Raising a lower bound with T1 and T2 operators, a few at a time: 8 electrons in 6 orbitals of the cation [CH2+]N=CF

The cation C₂H₃FN⁺ (SMILES [CH2+]N=CF, with its heavy atoms numbered from the left). Its heavy atoms lie in the xy plane. Bond lengths in Å: N–C3 1.25; C3–H7 1.09. We keep 8 electrons in 6 atom-centred combinations of RHF/6-31G* orbitals, and freeze the other 22. They are 1 = sp(C3→H7), 2 = s(H7), 3 = pz(F), 4 = p(F), 5 = pz(N), 6 = pz(C3).

Let a_p and b_p remove an up and a down electron from orbital p, and E_pq = a_p†a_q + b_p†b_q. Then H = Σ h_pq E_pq + ½ Σ (pq|rs) (E_pq E_rs − δ_qr E_ps) is defined by these rounded integrals, with h_pq = h_qp and (pq|rs) = (qp|rs) = (rs|pq). Any others are set to zero. That can drop small repulsion integrals, apart from their mean field, which we add to h. With that and the rounding, this H is only a model of the active space. Energies are in millihartree.
h11 = −3638, h22 = −2700, h33 = −4521, h44 = −4520, h55 = −2821, h66 = −3430, h12 = −411, h14 = −86, h24 = 12, h35 = −14, h36 = −102, h56 = −134
(11|11) = 849, (11|22) = 512, (11|33) = 349, (11|44) = 353, (11|55) = 339, (11|66) = 631, (22|22) = 816, (22|33) = 247, (22|44) = 252, (22|55) = 243, (22|66) = 378, (33|33) = 928, (33|44) = 828, (33|55) = 233, (33|66) = 361, (44|44) = 912, (44|55) = 236, (44|66) = 356, (55|55) = 736, (55|66) = 367, (66|66) = 636
(12|12) = 15, (14|14) = 4, (15|15) = 2, (16|16) = 76, (26|26) = 4, (34|34) = 46, (36|36) = 4, (56|56) = 6
(11|12) = 9, (11|14) = −18, (11|36) = −7, (11|56) = −14, (22|12) = 26, (22|14) = −10, (22|24) = 4, (22|36) = −4, (22|56) = −7, (33|12) = −7, (33|14) = 2, (33|24) = 6, (33|35) = 10, (33|36) = −8, (33|56) = −7, (44|12) = −6, (44|14) = 2, (44|24) = 8, (44|35) = 8, (44|36) = −7, (44|56) = −6, (55|12) = −6, (55|14) = −4, (55|24) = −4, (55|35) = 7, (55|36) = −6, (55|56) = −10, (66|12) = −9, (66|14) = −7, (66|24) = −3, (66|36) = −2, (66|56) = −5
(13|16) = −4, (14|36) = 2, (15|16) = −7, (16|26) = 2, (16|34) = 3, (16|46) = −4

E₀ is the lowest energy of this finite-basis H for 8 electrons with total spin 0. ⟨H⟩ is linear in the moments γ_pq = ⟨E_pq⟩ and Γ(pq|rs) = ⟨E_pq E_rs⟩ − δ_qr γ_ps, the spin-free one- and two-electron reduced density matrices (RDMs). As H is real, we can take the state to be real, with γ_pq = γ_qp and Γ(pq|rs) = Γ(rs|pq) = Γ(qp|sr). Minimizing ⟨H⟩ over all values of the moments that meet a chosen set of necessary conditions is a semidefinite program, and gives a lower bound (the variational 2-RDM method, or bootstrap).

Our operators are the excitations E_pq, the triplet excitations M_pq = √6 b_p†a_q, the singlet pairs S_pq = b_q a_p + b_p a_q, the triplet pairs T_pq = √6 a_q a_p, the hole pairs S† and T†, and c_p = √2 a_p and c†. The square roots only clear fractions. Averaging a state over all directions of its spin leaves γ and Γ unchanged, so we always do so, for trial states too. Then γ and Γ determine the averages of our operators' products, through ⟨a_p†a_q⟩ = γ_pq/2, ⟨a_p†b_r†b_s a_q⟩ = [2Γ(pq|rs) + Γ(ps|rq)]/6 and ⟨a_p†a_r†a_s a_q⟩ = [Γ(pq|rs) − Γ(ps|rq)]/6, and the same with a and b exchanged.

The N-representability conditions that we impose are:
- Sum rules, two for the number of electrons and one for the total spin: Σ γ_pp = 8, Σ_r Γ(pq|rr) = 7γ_pq and Σ_r Γ(pr|rq) = −2γ_pq.
- The square O†O has ⟨O†O⟩ ≥ 0 for every real combination O of the operators in a chosen basis, so that their moment matrix ⟨A†B⟩ is positive semidefinite. It has a block for each type of operator, and the constant 1 counts as type E. Complete blocks give the P (S, T), Q (S†, T†) and G (E, M) conditions.

For a cubic operator O, the three-body terms cancel in the anticommutator {O†, O} = O†O + OO†, which we take as its square. So ⟨{O†, O}⟩ ≥ 0 is one more condition on the same moments (Erdahl). Cubic operators in the basis get blocks of their own, with entries ⟨{A†, B}⟩. The blocks Ec and Ma hold the products E_pq c_r (spin 1/2) and M_pq a_r (spin 3/2), and if complete they give the T2 condition. Sc and Ta hold S_pq c_r (spin 1/2) and T_pq a_r (spin 3/2), and give T1. Not all are independent, as S_pq c_r + S_qr c_p + S_rp c_q = 0. As in the T2′ condition, block Ec can also take linear operators L′ and L″, through ⟨(O + L′)†(O + L′) + (O + L″)(O + L″)†⟩ ≥ 0. We still write this as ⟨{O†, O}⟩, counting L′ and L″ among O's terms and marking them, as in c1′ and c1″.

This H is small enough to diagonalize, so we do that first. To make a trial state, we take the main kets of the exact lowest state, and optimize and round their amplitudes. This trial state, which we don't normalize, gives an upper bound. In its kets, pq creates the singlet pair a_p†b_q† + a_q†b_p†, and pp creates a_p†b_p†.
ψ = 500|11 33 44 55⟩ + 441|12 33 44 55⟩ + 406|11 33 44 56⟩ + 402|12 33 44 56⟩ + 271|22 33 44 55⟩ + 259|22 33 44 56⟩ + 163|12 33 44 66⟩ + 159|11 33 44 66⟩ + 144|11 36 44 55⟩ + 139|12 36 44 55⟩ + 116|22 33 44 66⟩ − 110|12 35 44 66⟩ − 108|11 35 44 66⟩ + 89|22 36 44 55⟩ − 79|22 35 44 66⟩ − 70|11 24 33 55⟩ − 57|11 24 33 56⟩ + 45|14 22 33 55⟩ + 41|14 22 33 56⟩ − 32|33 44 55 66⟩ − 23|11 24 33 66⟩ + 23|16 25 33 44⟩ + 21|11 44 55 66⟩ + 21|12 44 55 66⟩ + 17|14 22 33 66⟩ − 14|11 24 36 55⟩ + 14|22 44 55 66⟩ + 11|11 24 35 66⟩ + 9|14 22 36 55⟩ − 8|14 22 35 66⟩ + 6|16 23 44 55⟩ + 5|11 22 33 55⟩ + 4|11 22 33 56⟩ − 4|14 33 55 66⟩ − 3|11 22 33 44⟩ + 3|11 26 33 45⟩ + 2|11 22 35 44⟩ + 2|15 23 44 66⟩ − |11 24 55 66⟩
Its energy is U ≈ −19499.874, and its correlation energy, counted from the determinant of its most occupied natural orbitals, is 38. The orbitals hold 1.21, 0.81, 1.90, 1.98, 1.36 and 0.75 electrons, each rounded separately. By the gap we mean U minus the lower bound, and by a gain or loss a rise or fall of the lower bound. We also use E₀ to judge our progress and decide when to stop.

We start with every linear and quadratic operator in the basis. The bound is then −19501.596.

At each step we look for single operators or small groups that would rule out the current minimizer, and shortlist them, mainly by cheap estimates that use ψ. We try each candidate by solving again, and keep the one that raises the bound most per operator. Those that we show or work through are picked afterwards: the winner, and a sample that favours large gains and violations. Choices are made before rounding, and ties or very near ties are broken arbitrarily. Gains, losses and computed bounds follow from the rounded gaps, so a very small gain or loss shows as zero. Moments, matrix entries, weights and other diagnostics are each rounded from unrounded values, so they can disagree in the last digits, or show as zero when small. Numbers are computed in floating point unless they are called proved. Proved bounds are rounded outwards, and the windows between them come from the printed numbers, as do percentages. By the minimizer we mean the optimal moments, taken near their analytic centre if they aren't unique.

The dual solution is a certificate: it writes ⟨H⟩ as the bound plus nonnegative terms, such as weighted squares. A term's slack is its value in ψ, so the slacks add up to the gap and show where the bound, or ψ, falls short. In a tight certificate, an operator's square can therefore have a large weight only if the operator nearly annihilates ψ. A certificate's split into squares isn't unique, so squares that we quote in different places can come from different splits.

Step 1. The gap is 1.722. We try 13 candidates, and show 7.
Slack in each block or other part of the certificate, leaving out any that rounds to zero: E 0.94, M 0.27, S 0.06, S† 0.24, T† 0.21.
Gains from some candidates: E51c2, E52c1, E61c2 and E62c1 → 0.081; M11a2, M21a2 and M51a5 → 0.100; M11a2, M21a2, M51a5 and M52a6 → 0.238; M11a2, M21a2 and M61a5 → 0.155; S11c2 and S22c1 → 0.006; S11c2, S22c1 and S55c1 → 0.049; S11c2, S22c1, S55c1 and S66c2 → 0.061.
A larger group can help where its members can't. So when progress is slow, we may also add many of a block's operators at once, and repeatedly drop those that the certificate needs least. Of the groups along the way that are small enough for one step (never over 14) and keep over 15% of the gain that the pruning starts with, we take the one that gains most per operator. Blocks that are hardly violated or lack fewer than four operators are left out. A dash means that the operators added gain too little to be worth pruning, or that pruning left no such group. In blocks Ec, Ma and Sc the pruning starts from only 64 of the missing operators.
block | lowest eigenvalue if complete | missing operators | gain from all | group left by pruning | its gain | per operator
Ec | −0.016 | 228 | 1.691 | E11c2, E12c1, E21c2, E25c3, E25c5, E25c6, E44c2, E61c6, E62c6, E66c1, E66c2, c1″, c2″ | 0.545 | 0.042
Ma | −0.012 | 90 | 1.638 | M11a5, M12a6, M21a5, M22a6, M51a2, M52a4, M53a6, M55a6 | 1.024 | 0.128
Sc | −0.013 | 90 | 1.513 | S16c2, S25c1, S26c1, S26c4, S35c6, S46c2, S55c6, S66c5 | 0.816 | 0.102
We keep M11a5, M12a6, M21a5, M22a6, M51a2, M52a4, M53a6 and M55a6.

If a square averages to −v at the minimizer, forcing it up to zero should raise the bound by about kv²/2, where k is its stiffness. A new operator often gains more than that, since it allows other squares too. One extra solve gives the stiffness of every square: 1/k = gᵀ(∇²Φ)⁻¹g, where g is the gradient of that average with respect to the independent moments, and Φ = −μ Σ log det is the interior-point solver's barrier, summed over the blocks and scalar inequalities, at the central path's point with μ = gap/200.

Step 2. The gap is 0.698. We try 29 candidates, and show 8.
Terms with most slack, taking at most one from each block: the square of E22 + 0.83 E12 − 0.61 E11 − 0.54 E21 + … with weight 176 has 0.13; the square of M51a2 + 0.68 M55a6 + 0.46 M53a6 + 0.21 M21a5 + … with weight 102 has 0.11; the square of S55† + 0.49 S22† − 0.34 S66† − 0.32 S11† + … with weight 45 has 0.06.
The minimizer has Γ(16|61) = −0.474 (−0.465 in ψ; coefficient 76 in ⟨H⟩, counting every term with this moment) and Γ(15|61) = −0.5246 (−0.5213 in ψ; coefficient −14 in ⟨H⟩). For A = M55a6, B = M65a6, C = M11a5 and D = M12a6,
⟨{A†, A}⟩ = 3γ55 − 3Γ(55|55) − Γ(55|66) − 2Γ(56|65) = 0.12465
⟨{A†, B}⟩ = 3γ56 − 3Γ(55|56) − 3Γ(56|66) = −0.15057, ⟨{B†, B}⟩ = 3γ66 − Γ(55|66) − 2Γ(56|65) − 3Γ(66|66) = 0.18949
⟨{A†, C}⟩ = Γ(11|56) + 2Γ(15|61) = −0.0227, ⟨{B†, C}⟩ = Γ(11|66) + 2Γ(16|61) = −0.0725, ⟨{C†, C}⟩ = 3γ11 − 3Γ(11|11) − Γ(11|55) − 2Γ(15|51) = 1.600
⟨{A†, D}⟩ = −Γ(12|55) − 2Γ(15|52) = 0.0132, ⟨{B†, D}⟩ = −Γ(12|56) − 2Γ(16|52) = −0.0565, ⟨{C†, D}⟩ = Γ(12|56) − Γ(16|52) = 1.251, ⟨{D†, D}⟩ = 3γ11 − 2Γ(11|22) − 2Γ(11|66) − Γ(12|21) − Γ(16|61) + Γ(22|66) − Γ(26|62) = 1.55
So O = A + 0.8B + 0.09C − 0.05D has ⟨{O†, O}⟩ = −0.00074, against 0.0029 in ψ.
Adding M65a6 would give the enlarged matrix the lowest eigenvalue −0.0027, whose eigenvector's square has stiffness 15000, which suggests a gain of 0.055. It gains 0.112.
Other candidates:
add | lowest eigenvector of the enlarged matrix | eigenvalue −v | eigenvector's square in ψ | k | kv²/2 | gain
M11a6, M21a6 | 0.4 M12a6 + 0.4 M11a6 − 0.4 M55a6 + 0.4 M21a6 + … | −0.0029 | 0.0013 | 13000 | 0.055 | 0.068
M12a5 | 0.9 M51a2 + 0.3 M55a6 + 0.2 M53a6 − 0.1 M12a5 + … | −0.00081 | 0.00092 | 97000 | 0.032 | 0.067
M31a2 | 0.8 M51a2 + 0.4 M31a2 + 0.3 M55a6 + 0.2 M53a6 + … | −0.00050 | 0.00084 | 100000 | 0.013 | 0.032
M33a6 | 0.8 M55a6 + 0.5 M33a6 + 0.2 M53a6 + 0.2 M51a2 + … | −0.00075 | 0.00068 | 88000 | 0.025 | 0.043
M35a6 | 0.7 M55a6 − 0.5 M35a6 + 0.4 M53a6 + 0.1 M21a5 + … | −0.00057 | 0.00094 | 78000 | 0.013 | 0.024
M51a4 | 0.9 M51a2 + 0.2 M55a6 + 0.1 M21a5 + 0.05 M51a4 + … | −0.000093 | 0.00059 | 780000 | 0.003 | 0.008
M53a5 | 0.9 M55a6 + 0.2 M53a5 + 0.1 M11a5 + 0.1 M21a5 + … | −0.00073 | 0.0013 | 53000 | 0.014 | 0.028
We keep M65a6, which takes two electrons from pz(N) and pz(C3) and puts one into pz(C3). The new certificate has M65a6 in the square of M55a6 + 0.58 M65a6 − 0.5 M51a2 + 0.13 M11a5 + …, with weight 53, and its cross terms with M65a6 supply 16 of the coefficient 76 of Γ(16|61) in ⟨H⟩.

Step 3. The gap is 0.586. We try 30 candidates, and show 6.
add | eigenvector | −v | in ψ | k | kv²/2 | gain
M11a6, M21a6 | 0.4 M12a6 + 0.4 M11a6 + 0.4 M21a6 + 0.4 M22a6 + … | −0.0023 | 0.00086 | 9600 | 0.025 | 0.028
M12a5 | 0.9 M51a2 + 0.3 M55a6 + 0.2 M53a6 − 0.1 M12a5 + … | −0.00063 | 0.00074 | 120000 | 0.024 | 0.055
M12a5, M61a2 | 0.8 M51a2 + 0.4 M61a2 + 0.2 M55a6 + 0.1 M11a5 + … | −0.0013 | 0.0012 | 39000 | 0.033 | 0.081
M21a6 | 0.8 M55a6 + 0.4 M53a6 − 0.4 M51a2 − 0.07 M21a6 + … | −0.00023 | 0.00072 | 140000 | 0.004 | 0.010
M24a6 | 0.7 M51a2 + 0.5 M55a6 + 0.4 M53a6 − 0.009 M24a6 + … | −0.000082 | 0.00058 | 1400000 | 0.005 | 0.011
M33a5 | 0.7 M55a6 + 0.5 M33a5 + 0.4 M51a2 + 0.3 M53a6 + … | −0.00032 | 0.00073 | 77000 | 0.004 | 0.011
We keep M12a5, which takes two electrons from s(H7) and pz(N) and puts one into sp(C3→H7).

Step 4. The gap is 0.531. We try 30 candidates, and show 7.
Slack by part: E 0.16, M 0.09, S 0.02, S† 0.06, T† 0.06, Ma 0.14.
add | eigenvector | −v | in ψ | k | kv²/2 | gain
M11a6, M14a6, M42a3 | 0.6 M22a6 − 0.5 M55a6 + 0.4 M11a6 − 0.4 M53a6 + … | −0.0014 | 0.0010 | 39000 | 0.038 | 0.057
M11a6, M42a3, M53a5 | 0.7 M55a6 − 0.4 M22a6 − 0.3 M65a6 − 0.3 M11a6 + … | −0.0011 | 0.0011 | 26000 | 0.016 | 0.028
M21a3 | 0.8 M51a2 − 0.6 M55a6 − 0.3 M53a6 − 0.011 M21a3 + … | −0.000072 | 0.00064 | 460000 | 0.001 | 0.004
M21a6 | 0.8 M55a6 + 0.5 M53a6 + 0.1 M11a5 − 0.04 M21a6 + … | −0.000078 | 0.00059 | 380000 | 0.001 | 0.004
M33a6 | 0.8 M55a6 + 0.5 M33a6 + 0.2 M53a6 + 0.2 M51a2 + … | −0.00054 | 0.00052 | 81000 | 0.012 | 0.021
M42a5 | 0.7 M55a6 + 0.5 M51a2 + 0.4 M53a6 + 0.011 M42a5 + … | −0.000091 | 0.00052 | 1300000 | 0.005 | 0.011
M61a2 | 0.8 M51a2 + 0.4 M61a2 + 0.2 M55a6 + 0.2 M53a6 + … | −0.00062 | 0.0010 | 50000 | 0.010 | 0.026
We keep M61a2, which takes two electrons from sp(C3→H7) and s(H7) and puts one into pz(C3).

Step 5. The gap is 0.505. We try 29 candidates, and show 7.
Terms with most slack: the square of E22 + 0.82 E12 − 0.6 E11 − 0.53 E21 + … with weight 206 has 0.09; the square of M51a2 + 0.6 M55a6 + 0.3 M53a6 + 0.2 M11a5 + … with weight 119 has 0.09; the square of T56† − 0.73 T12† + 0.42 T36† − 0.18 T14† + … with weight 77 has 0.038.
The minimizer has Γ(16|25) = 0.0090 (0.0121 in ψ; coefficient 0 in ⟨H⟩). For A = M45a6, B = M41a2 and C = M43a5,
⟨{A†, A}⟩ = 3γ44 − 2Γ(44|55) − 2Γ(44|66) − Γ(45|54) − Γ(46|64) + Γ(55|66) − Γ(56|65) = 0.00195
⟨{A†, B}⟩ = Γ(15|26) − Γ(16|25) = 0.00210, ⟨{B†, B}⟩ = 3γ44 + Γ(11|22) − 2Γ(11|44) − Γ(12|21) − Γ(14|41) − 2Γ(22|44) − Γ(24|42) = 0.0041
⟨{A†, C}⟩ = Γ(34|46) + Γ(35|56) + 2Γ(36|44) − Γ(36|55) = −0.00620, ⟨{B†, C}⟩ = Γ(13|25) − Γ(15|23) = 0.0003, ⟨{C†, C}⟩ = 3γ44 − 2Γ(33|44) + Γ(33|55) − Γ(34|43) − Γ(35|53) − 2Γ(44|55) − Γ(45|54) = 0.0346
So O = A − 0.5B + 0.2C has ⟨{O†, O}⟩ = −0.00028, against 0.00045 in ψ.
Adding M41a2, M43a5 and M45a6 would give eigenvalue −0.00023 and stiffness 200000, so we expect 0.005. They gain 0.009, though none of them helps alone.
Other candidates:
add | eigenvector | −v | in ψ | k | kv²/2 | gain
M11a6, M21a6, M32a4 | 0.7 M61a2 + 0.3 M11a6 + 0.3 M12a6 + 0.3 M21a6 + … | −0.0026 | 0.00039 | 11000 | 0.037 | 0.051
M11a6, M21a6, M62a4 | 0.7 M61a2 + 0.4 M11a6 + 0.3 M12a6 + 0.3 M21a6 + … | −0.0026 | 0.00059 | 10000 | 0.034 | 0.053
M22a5 | 0.7 M51a2 + 0.4 M55a6 − 0.3 M12a5 − 0.2 M22a5 + … | −0.00023 | 0.00046 | 80000 | 0.002 | 0.004
M31a2 | 0.9 M51a2 + 0.3 M31a2 + 0.2 M53a6 + 0.2 M55a6 + … | −0.00039 | 0.00066 | 99000 | 0.008 | 0.023
M32a4 | 0.9 M61a2 − 0.4 M32a4 − 0.09 M51a2 − 0.07 M65a6 + … | −0.0014 | 0.00042 | 27000 | 0.026 | 0.027
M62a4 | M61a2 + 0.2 M51a2 + 0.1 M62a4 − 0.1 M65a6 + … | −0.0013 | 0.00073 | 27000 | 0.023 | 0.031
We keep M62a4, which takes two electrons from s(H7) and p(F) and puts one into pz(C3). To see why M61a2 and M62a4 go together, note that M61a2|11 24 33 55⟩ = M62a4|12 33 44 55⟩. These kets have amplitudes −70 and 441 in ψ, so they cancel in M61a2 + 0.16 M62a4. Its square averages to 0.0034 in ψ, against 0.037 for M61a2 alone. The new certificate has M62a4 in the square of M61a2 + 0.61 M51a2 − 0.54 M65a6 + 0.15 M62a4 + …, with weight 35, and its cross terms with M62a4 supply −10 of the coefficient −20 of Γ(14|22) in ⟨H⟩.

Step 6. The gap is 0.474. We try 28 candidates, and show 8.
add | eigenvector | −v | in ψ | k | kv²/2 | gain
M11a6, M21a6 | 0.6 M61a2 + 0.4 M12a6 + 0.4 M11a6 + 0.4 M21a6 + … | −0.0016 | 0.00057 | 13000 | 0.017 | 0.022
M21a6 | 0.7 M55a6 + 0.6 M51a2 + 0.3 M53a6 − 0.03 M21a6 + … | −0.000041 | 0.00048 | 1100000 | 0.001 | 0.003
M32a4 | 0.7 M61a2 − 0.5 M51a2 − 0.4 M32a4 − 0.08 M52a4 + … | −0.00054 | 0.00027 | 160000 | 0.023 | 0.022
M41a3 | 0.6 M55a6 + 0.5 M61a2 + 0.5 M51a2 − 0.021 M41a3 + … | −0.000056 | 0.00042 | 1900000 | 0.003 | 0.006
M42a5 | 0.7 M61a2 + 0.6 M55a6 + 0.4 M53a6 + 0.013 M42a5 + … | −0.00014 | 0.00047 | 610000 | 0.006 | 0.011
M44a5 | 0.6 M55a6 + 0.6 M51a2 + 0.3 M65a6 + 0.2 M44a5 + … | −0.00025 | 0.00032 | 75000 | 0.002 | 0.007
M63a5 | 0.8 M65a6 + 0.5 M55a6 + 0.2 M53a6 + 0.2 M63a5 + … | −0.00077 | 0.00055 | 62000 | 0.018 | 0.035
M63a6 | 0.6 M65a6 + 0.5 M55a6 + 0.4 M53a6 + 0.2 M63a6 + … | −0.00055 | 0.00050 | 110000 | 0.017 | 0.029
We keep M63a5, which takes two electrons from pz(F) and pz(N) and puts one into pz(C3).

Step 7. The gap is 0.439. We try 29 candidates, and show 9.
add | eigenvector | −v | in ψ | k | kv²/2 | gain
M11a6, M21a6 | 0.6 M61a2 + 0.4 M11a6 + 0.4 M12a6 + 0.4 M21a6 + … | −0.0012 | 0.00051 | 16000 | 0.012 | 0.018
M12a3 | 0.8 M61a2 − 0.4 M65a6 − 0.3 M51a2 − 0.024 M12a3 + … | −0.00012 | 0.00078 | 510000 | 0.004 | 0.007
M21a3 | 0.9 M61a2 − 0.4 M65a6 − 0.2 M51a2 + 0.015 M21a3 + … | −0.00013 | 0.00081 | 500000 | 0.004 | 0.007
M31a2 | 0.7 M51a2 − 0.5 M61a2 + 0.4 M31a2 + 0.1 M52a4 + … | −0.00074 | 0.00070 | 43000 | 0.012 | 0.022
M31a4 | 0.9 M61a2 − 0.4 M51a2 − 0.2 M31a4 + 0.1 M55a6 + … | −0.00027 | 0.00061 | 270000 | 0.010 | 0.010
M32a4 | 0.7 M61a2 − 0.5 M51a2 − 0.4 M32a4 − 0.08 M52a4 + … | −0.00053 | 0.00026 | 200000 | 0.028 | 0.026
M33a6 | 0.5 M33a6 − 0.5 M61a2 + 0.5 M55a6 + 0.3 M65a6 + … | −0.00021 | 0.00034 | 230000 | 0.005 | 0.010
M35a6 | 0.6 M61a2 − 0.5 M35a6 + 0.5 M55a6 + 0.2 M53a6 + … | −0.00052 | 0.00045 | 140000 | 0.019 | 0.027
M63a6 | 0.6 M61a2 + 0.5 M55a6 + 0.4 M53a6 + 0.2 M63a6 + … | −0.00020 | 0.00064 | 180000 | 0.004 | 0.007
We keep M35a6, which takes two electrons from pz(N) and pz(C3) and puts one into pz(F).

Step 8. The gap is 0.412. We try 29 candidates, and show 7.
The minimizer has Γ(16|25) = 0.0104 (0.0121 in ψ; coefficient 0 in ⟨H⟩). For A = M35a6, B = M31a2, C = M55a6 and D = M62a4,
⟨{A†, A}⟩ = 3γ33 − 2Γ(33|55) − 2Γ(33|66) − Γ(35|53) − Γ(36|63) + Γ(55|66) − Γ(56|65) = 0.005364
⟨{A†, B}⟩ = Γ(15|26) − Γ(16|25) = 0.002137, ⟨{B†, B}⟩ = 3γ33 + Γ(11|22) − 2Γ(11|33) − Γ(12|21) − Γ(13|31) − 2Γ(22|33) − Γ(23|32) = 0.00521
⟨{A†, C}⟩ = 3γ35 − 3Γ(35|55) − 2Γ(35|66) − Γ(36|65) = 0.02303, ⟨{B†, C}⟩ = 0, ⟨{C†, C}⟩ = 3γ55 − 3Γ(55|55) − Γ(55|66) − 2Γ(56|65) = 0.1236
⟨{A†, D}⟩ = 0, ⟨{B†, D}⟩ = Γ(13|64) + 2Γ(14|63) = 0.0418, ⟨{C†, D}⟩ = 0, ⟨{D†, D}⟩ = 3γ66 + Γ(22|44) − 2Γ(22|66) − Γ(24|42) − Γ(26|62) − 2Γ(44|66) − Γ(46|64) = 1.42
So O = A − 0.5B − 0.19C + 0.016D has ⟨{O†, O}⟩ = −0.000065, against 0.00043 in ψ.
Adding M31a2 would give eigenvalue −0.00048 and stiffness 120000, so we expect 0.014. It gains 0.026.
Other candidates:
add | eigenvector | −v | in ψ | k | kv²/2 | gain
M11a6, M21a6 | 0.5 M61a2 + 0.4 M12a6 + 0.4 M11a6 + 0.4 M21a6 + … | −0.0016 | 0.00048 | 12000 | 0.015 | 0.020
M11a6, M42a6 | 0.6 M55a6 − 0.4 M22a6 + 0.3 M61a2 − 0.3 M11a6 + … | −0.00058 | 0.00077 | 56000 | 0.009 | 0.022
M21a6, M24a6, M42a6 | 0.6 M61a2 + 0.5 M12a6 + 0.5 M21a6 − 0.1 M22a6 + … | −0.0019 | 0.00050 | 8000 | 0.014 | 0.034
M22a5 | 0.5 M51a2 + 0.5 M55a6 + 0.3 M61a2 − 0.2 M22a5 + … | −0.00041 | 0.00027 | 87000 | 0.007 | 0.012
M32a4 | 0.7 M51a2 − 0.6 M61a2 + 0.4 M32a4 + 0.1 M35a6 + … | −0.00036 | 0.00017 | 230000 | 0.015 | 0.020
M63a6 | 0.6 M55a6 + 0.5 M61a2 + 0.4 M53a6 + 0.2 M63a6 + … | −0.00012 | 0.00035 | 300000 | 0.002 | 0.006
We keep M31a2, which takes two electrons from sp(C3→H7) and s(H7) and puts one into pz(F).

Step 9. The gap is 0.386. We try 29 candidates, and show 6.
Slack by part: E 0.149, M 0.042, S 0.004, S† 0.053, T† 0.021, Ma 0.117.
add | eigenvector | −v | in ψ | k | kv²/2 | gain
M11a6, M21a6 | 0.6 M61a2 + 0.4 M12a6 + 0.4 M11a6 + 0.4 M21a6 + … | −0.0015 | 0.00052 | 14000 | 0.016 | 0.021
M14a5 | 0.6 M65a6 + 0.5 M51a2 + 0.4 M55a6 − 0.016 M14a5 + … | −0.00010 | 0.00054 | 300000 | 0.002 | 0.004
M22a3 | 0.6 M65a6 − 0.6 M61a2 + 0.4 M51a2 − 0.02 M22a3 + … | −0.00015 | 0.00091 | 150000 | 0.002 | 0.005
M32a4 | 0.7 M51a2 − 0.6 M61a2 + 0.4 M32a4 + 0.1 M52a4 + … | −0.00043 | 0.00017 | 240000 | 0.022 | 0.019
M42a3 | 0.6 M61a2 + 0.6 M55a6 + 0.4 M53a6 + 0.05 M42a3 + … | −0.00021 | 0.00055 | 300000 | 0.007 | 0.015
M63a6 | 0.6 M55a6 + 0.5 M61a2 + 0.4 M53a6 + 0.2 M63a6 + … | −0.000093 | 0.00040 | 330000 | 0.001 | 0.004
We keep M32a4, which takes two electrons from s(H7) and p(F) and puts one into pz(F). Since M32a4 puts an electron into the nearly full pz(F), and its adjoint puts an electron into the nearly full p(F), both nearly annihilate ψ, and its square averages to only 0.13 there. The new certificate has M32a4 in the square of M51a2 − 0.96 M61a2 + 0.6 M65a6 + 0.49 M32a4 − 0.12 M12a6 + …, with weight 29, and its cross terms with M32a4 supply 3.3 of the coefficient 6 of Γ(16|43) in ⟨H⟩.

Step 10. The gap is 0.367. We try 29 candidates, and show 7.
add | eigenvector | −v | in ψ | k | kv²/2 | gain
M12a3, M24a5 | 0.6 M65a6 − 0.4 M35a6 − 0.3 M53a6 − 0.3 M21a5 + … | −0.0014 | 0.0013 | 14000 | 0.014 | 0.022
M12a3, M24a5, M63a6 | 0.7 M65a6 − 0.4 M35a6 + 0.3 M51a2 − 0.3 M21a5 + … | −0.0015 | 0.0013 | 14000 | 0.016 | 0.030
M21a6, M24a6, M42a3 | 0.6 M61a2 + 0.5 M12a6 + 0.4 M21a6 + 0.2 M42a3 + … | −0.0020 | 0.00056 | 9500 | 0.019 | 0.036
M33a6 | 0.7 M55a6 + 0.4 M33a6 + 0.4 M35a6 + 0.3 M53a6 + … | −0.00016 | 0.00056 | 140000 | 0.002 | 0.003
M42a3 | 0.6 M61a2 + 0.5 M55a6 + 0.4 M53a6 + 0.05 M42a3 + … | −0.00028 | 0.00064 | 210000 | 0.008 | 0.018
M42a5 | 0.6 M61a2 + 0.6 M55a6 + 0.4 M53a6 + 0.016 M42a5 + … | −0.00020 | 0.00049 | 480000 | 0.010 | 0.018
M42a6 | 0.6 M61a2 + 0.5 M55a6 + 0.4 M53a6 − 0.011 M42a6 + … | −0.00018 | 0.00055 | 430000 | 0.007 | 0.015
We keep M42a3, which takes two electrons from s(H7) and pz(F) and puts one into p(F).

Step 11. The gap is 0.349. We try 29 candidates, and show 5.
Gains from some candidates: M12a3 and M22a5 → 0.022; M12a3, M24a5 and M63a6 → 0.031; M14a6 → 0.004; M21a6 → 0.006; M41a5 → 0.008.
We again add many operators at once and prune them. In blocks Ec, Ma and Sc the pruning starts from only 64 of the missing operators.
block | lowest eigenvalue if complete | missing operators | gain from all | group left by pruning | its gain | per operator
Ec | −0.0031 | 228 | 0.318 | – | – | –
Ma | −0.0034 | 73 | 0.265 | M11a3, M12a3, M13a4, M21a3 | 0.065 | 0.016
Sc | −0.0033 | 90 | 0.188 | S11c3, S11c5, S11c6, S12c3, S14c3, S14c5, S14c6, S15c2, S22c5, S22c6, S25c1, S26c1 | 0.027 | 0.0023
We keep M11a3, M12a3, M13a4 and M21a3.

Step 12. The gap is 0.284. We try 25 candidates, and show 7.
Slack by part: E 0.136, M 0.025, S 0.001, S† 0.033, T† 0.011, Ma 0.078.
Terms with most slack: the square of E22 + 0.87 E12 − 0.66 E11 − 0.56 E21 + … with weight 164 has 0.07; the square of M51a2 + 0.86 M55a6 + 0.64 M65a6 + 0.31 M61a2 + … with weight 57 has 0.033; the square of M12 + 0.71 M22 − 0.71 M21 − 0.68 M11 + … with weight 34 has 0.020.
add | eigenvector | −v | in ψ | k | kv²/2 | gain
M14a5 | 0.7 M51a2 − 0.4 M35a6 + 0.3 M55a6 − 0.04 M14a5 + … | −0.00028 | 0.00042 | 81000 | 0.003 | 0.008
M21a6 | 0.6 M61a2 + 0.3 M21a6 + 0.3 M55a6 + 0.3 M12a6 + … | −0.0013 | 0.00049 | 22000 | 0.019 | 0.022
M22a3 | 0.6 M65a6 + 0.6 M55a6 − 0.4 M35a6 + 0.2 M22a3 + … | −0.00011 | 0.00015 | 850000 | 0.005 | 0.007
M22a5 | 0.7 M51a2 + 0.4 M55a6 − 0.3 M35a6 − 0.2 M22a5 + … | −0.00031 | 0.00017 | 110000 | 0.005 | 0.010
M31a4 | 0.6 M61a2 − 0.6 M51a2 − 0.3 M32a4 − 0.1 M31a4 + … | −0.000055 | 0.00014 | 960000 | 0.001 | 0.003
M41a6 | 0.6 M65a6 + 0.5 M35a6 + 0.4 M55a6 + 0.022 M41a6 + … | −0.000037 | 0.00023 | 2600000 | 0.002 | 0.004
M44a5 | 0.7 M51a2 − 0.3 M12a5 + 0.3 M44a5 + 0.3 M55a6 + … | −0.00043 | 0.00028 | 56000 | 0.005 | 0.010
We keep M21a6, which takes two electrons from sp(C3→H7) and pz(C3) and puts one into s(H7).

Step 13. The gap is 0.262. We try 29 candidates, and show 8.
add | eigenvector | −v | in ψ | k | kv²/2 | gain
M11a6 | 0.4 M12a6 + 0.4 M61a2 + 0.4 M21a6 + 0.3 M11a6 + … | −0.00023 | 0.00028 | 26000 | 0.001 | 0.002
M14a6 | 0.5 M12a6 + 0.4 M21a6 + 0.3 M61a2 + 0.07 M14a6 + … | −0.00035 | 0.00033 | 71000 | 0.004 | 0.005
M22a5 | 0.6 M65a6 + 0.5 M51a2 + 0.4 M55a6 − 0.2 M22a5 + … | −0.00016 | 0.00016 | 180000 | 0.002 | 0.004
M41a5 | 0.6 M65a6 + 0.5 M55a6 + 0.4 M51a2 − 0.04 M41a5 + … | −0.00010 | 0.00018 | 1100000 | 0.006 | 0.009
M23a4 | 0.5 M65a6 − 0.4 M53a6 + 0.4 M21a3 + 0.04 M23a4 + … | −0.00016 | 0.00039 | 210000 | 0.003 | 0.009
M31a4 | 0.7 M61a2 − 0.4 M51a2 − 0.3 M35a6 − 0.1 M31a4 + … | −0.000051 | 0.00016 | 720000 | 0.001 | 0.002
M44a5 | 0.6 M65a6 + 0.4 M51a2 − 0.3 M35a6 + 0.3 M44a5 + … | −0.00037 | 0.00039 | 39000 | 0.003 | 0.005
M53a5 | 0.6 M55a6 + 0.4 M35a6 + 0.3 M53a6 + 0.1 M53a5 + … | −0.000043 | 0.00025 | 900000 | 0.001 | 0.002
We keep M41a5, which takes two electrons from sp(C3→H7) and pz(N) and puts one into p(F).

Step 14. The gap is 0.253. We try 26 candidates, and show 7.
add | eigenvector | −v | in ψ | k | kv²/2 | gain
M14a6 | 0.5 M12a6 + 0.4 M21a6 + 0.3 M35a6 + 0.07 M14a6 + … | −0.00034 | 0.00035 | 78000 | 0.005 | 0.006
M22a3 | 0.6 M65a6 + 0.5 M55a6 − 0.4 M35a6 + 0.1 M22a3 + … | −0.000088 | 0.00016 | 930000 | 0.004 | 0.005
M23a4 | 0.5 M65a6 − 0.4 M53a6 + 0.4 M21a3 + 0.04 M23a4 + … | −0.00016 | 0.00036 | 240000 | 0.003 | 0.009
M31a4 | 0.7 M61a2 − 0.4 M51a2 − 0.3 M35a6 − 0.1 M31a4 + … | −0.000056 | 0.00017 | 670000 | 0.001 | 0.003
M42a6 | 0.7 M65a6 + 0.4 M55a6 + 0.3 M11a3 + 0.03 M42a6 + … | −0.000020 | 0.00026 | 3500000 | 0.001 | 0.002
M44a6 | 0.4 M12a6 − 0.4 M44a6 − 0.4 M55a6 + 0.3 M21a6 + … | −0.00035 | 0.00027 | 65000 | 0.004 | 0.004
M53a5 | 0.6 M55a6 + 0.4 M35a6 + 0.3 M53a6 + 0.2 M53a5 + … | −0.000047 | 0.00021 | 720000 | 0.001 | 0.003
We keep M23a4, which takes two electrons from pz(F) and p(F) and puts one into s(H7).

Step 15. The gap is 0.244. We try 22 candidates, and show 6.
add | eigenvector | −v | in ψ | k | kv²/2 | gain
M14a6 | 0.5 M12a6 + 0.4 M21a6 + 0.3 M61a2 + 0.07 M14a6 + … | −0.00031 | 0.00034 | 120000 | 0.006 | 0.006
M22a5 | 0.7 M51a2 + 0.4 M65a6 + 0.3 M55a6 − 0.1 M22a5 + … | −0.000052 | 0.00010 | 490000 | 0.001 | 0.002
M24a6 | 0.5 M12a6 + 0.5 M21a6 + 0.4 M61a2 − 0.06 M24a6 + … | −0.00028 | 0.00035 | 100000 | 0.004 | 0.005
M41a3 | 0.6 M65a6 + 0.4 M35a6 + 0.3 M11a3 − 0.1 M41a3 + … | −0.000073 | 0.00017 | 1400000 | 0.004 | 0.007
M42a5 | 0.5 M65a6 + 0.4 M11a3 + 0.4 M35a6 − 0.05 M42a5 + … | −0.000061 | 0.00023 | 1400000 | 0.003 | 0.006
M42a6 | 0.6 M65a6 + 0.4 M55a6 + 0.3 M11a3 + 0.021 M42a6 + … | −0.000013 | 0.00018 | 5700000 | <0.001 | 0.001
We keep M41a3, which takes two electrons from sp(C3→H7) and pz(F) and puts one into p(F).

Step 16. The gap is 0.237. We try 25 candidates, and show 6.
add | eigenvector | −v | in ψ | k | kv²/2 | gain
M14a6 | 0.5 M12a6 + 0.5 M21a6 + 0.3 M61a2 + 0.07 M14a6 + … | −0.00037 | 0.00034 | 110000 | 0.008 | 0.006
M22a3 | 0.6 M35a6 − 0.5 M55a6 − 0.3 M53a6 − 0.2 M22a3 + … | −0.00011 | 0.00010 | 330000 | 0.002 | 0.003
M22a5, M24a5, M24a6, M42a5 | 0.5 M21a5 − 0.4 M21a6 + 0.4 M12a5 − 0.4 M12a6 + … | −0.00062 | 0.00031 | 52000 | 0.010 | 0.028
M24a5, M42a5 | 0.5 M21a5 + 0.5 M12a5 − 0.4 M65a6 − 0.3 M51a2 + … | −0.00043 | 0.00047 | 43000 | 0.004 | 0.006
M31a4 | 0.6 M61a2 − 0.6 M51a2 − 0.2 M35a6 − 0.1 M31a4 + … | −0.000069 | 0.00018 | 680000 | 0.002 | 0.003
M44a6 | 0.5 M12a6 − 0.4 M44a6 + 0.4 M21a6 − 0.3 M55a6 + … | −0.00037 | 0.00019 | 110000 | 0.008 | 0.007
We keep M22a5, M24a5, M24a6 and M42a5.

At step 15 we also tried adding many operators at once and pruning them, but got no better small group. With 29 operators added, the bound is −19500.083 and the gap is 0.209. We stop here to keep the program small.

To judge what completing one block would gain, we can add up kv²/2 over the negative eigenvectors that it would have at the last minimizer:
block | lowest eigenvalue | Σ kv²/2 | gain
Ec | −0.0014 | 0.47 | 0.178
Ma | −0.0015 | 0.089 | 0.125
Sc | −0.0014 | 0.082 | 0.078
Ta | 0 | 0 | 0.000
Completing every cubic block would leave a gap of 0.031.

Call an orbital full if it holds over 1.5 electrons in ψ, empty if under 0.5, and otherwise half-full. This is what the bound loses when a whole class of operators is taken out of the basis, leaving aside the constant and any linear operators:
block | takes electrons from | puts them into | operators | loss
Ma | full, half-full | half-full | 9 | 0.468
Ma | half-full, half-full | half-full | 11 | 1.512
Ma | full, full | half-full | 2 | 0.033
Ma | half-full, half-full | full | 4 | 0.080
Ma | full, half-full | full | 3 | 0.047

The sum-of-squares certificate for the conditions that we chose, rounded to rational numbers and verified in exact arithmetic, proves E₀ ≥ −19500.084. These are some of its main squares:
weight | operator | slack
39 | M12 − 0.74 M11 − 0.74 M21 + 0.69 M22 + … | 0.019
116 | M51a2 + 0.44 M61a2 − 0.44 M35a6 + 0.25 M31a2 + … | 0.007
60 | M65a6 + 0.66 M55a6 + 0.52 M35a6 + 0.5 M11a3 + … | 0.015
48 | M61a2 − 0.46 M35a6 − 0.42 M32a4 + 0.24 M55a6 + … | 0.004
23 | M21a5 − 0.87 M12a6 − 0.82 M21a6 + 0.7 M12a5 + … | 0.016
12 | M35a6 + 0.95 M53a6 + 0.69 M55a6 − 0.61 M12a3 + … | 0.007
The operator M12 + 0.8 M22 puts an electron into the bonding combination of sp(C3→H7) and s(H7), φ1 + 0.8φ2 (where φ_p is orbital p), which already holds 1.98 electrons. So its square averages to only 0.042 in ψ, against 0.72 for M12 alone.
Note that M12a5|22 33 44 55⟩ = −M21a5|11 33 44 55⟩. These kets have amplitudes 271 and 500 in ψ, so they cancel in M12a5 + 0.54 M21a5. Its square averages to 0.28 in ψ, against 1.0 for M12a5 alone.
Note that M55a6|12 35 44 66⟩ = M53a6|12 33 44 66⟩. These kets have amplitudes −110 and 163 in ψ, so they cancel in M55a6 + 0.67 M53a6. Its square averages to 0.0045 in ψ, against 0.12 for M55a6 alone.

With the trial state, we have proved −19500.084 ≤ E₀ ≤ −19499.874, a window of 0.210, or 0.55% of ψ's correlation energy. Our earlier diagonalization gave E₀ ≈ −19499.901, so the lower bound is off by 0.183 and the upper by 0.027.